Particular solutions in a convex quadrilateral

The vertices are A(0, 0), B(6, 0), C(3, 2) and D(1, 1), anticlockwise. Enclose the lowest eigenvalues of the continuum −∇² with hard walls.

Bounds are rounded outwards (lower ones down, upper ones up), and the relative error ε is rounded up.

In polar coordinates about a corner, with θ = 0 on the next side and continuous across the polygon, write [ν] = J_ν(2.11r) sin νθ. If ν is a multiple of 180°/angle, this vanishes on both adjacent sides. The sum u of the terms below solves −∇²u = 2.11²u exactly, and is fitted to be small on the walls. Every fit starts from an accurate finite-element estimate of the level.

corner | angle | terms | r, θ at (2.8, 0.8) | value there
A | 45° | 0.01[4] | 2.912, 15.9° | 0.0030
B | 33.69° | 0.01[5.343] | 3.298, 19.7° | 0.0035
C | 119.74° | 1.91[1.503] + 0.11[3.006] + 0.6[4.510] − 0.08[6.013] | 1.217, 54.0° | 0.9725
D | 161.57° | 0.13[1.114] + 0.04[2.228] + 0.08[3.342] − 0.02[4.456] − 0.03[5.571] | 1.811, 128.7° | 0.0181

side | u at its midpoint, corner by corner | proved bound on its size along the side
AB | 0.055 − 0.035 = 0.020 | 0.028
BC | −0.0019 − 0.0009 = −0.0028 | 0.015
CD | 0.0021 + 0.0004 = 0.0025 | 0.0035
DA | −0.0010 − 0.0019 = −0.0029 | 0.0091

On the disc of radius 0.8 about (2.8, 0.8), the angular mean of u is 0.997 J₀(2.11r), whose square integrates to 0.997²π×0.8²(J₀² + J₁²), with J₀ = 0.405 and J₁ = 0.577 at the rim. So ‖u‖ ≥ 0.996. Then ε = (wall maximum)√area/‖u‖ ≤ 0.028√6.5/0.996 ≤ 0.072, and Moler–Payne puts a level between 2.11²/(1 ± ε), in [4.15, 4.80]. It is λ₁, since finite elements prove λ₂ ≥ 7.58. Longer sums, with the wavenumber refitted, give:

terms | relative error ε | lower | upper | time
16 | 0.0098 | 4.428 | 4.516 | 0.1 s
24 | 0.0018 | 4.463 | 4.480 | 0.2 s
32 | 0.00026 | 4.4706 | 4.4730 | 0.2 s
40 | 3.1×10⁻⁵ | 4.47162 | 4.47191 | 0.3 s
48 | 8.7×10⁻⁵ | 4.47137 | 4.47216 | 0.5 s

With one corner left out and all 32 terms placed at the others, ε is 0.036 without C (ν = 1.503), 0.013 without D (ν = 1.114), 0.00031 without A (ν = 4) and 0.00018 without B (ν = 5.343).

Higher levels are enclosed in the same way, and numbered by finite-element bounds on their neighbours.

level | the one before ≤ | the next ≥ | ε, 48 terms | enclosure
2 | 4.48 | 10.5 | 1.4×10⁻⁵ | 7.65312 to 7.65335
3 | 7.66 | 14.0 | 4.6×10⁻⁵ | 10.70376 to 10.70476
4 | 10.8 | 14.6 | 0.00014 | 14.2600 to 14.2641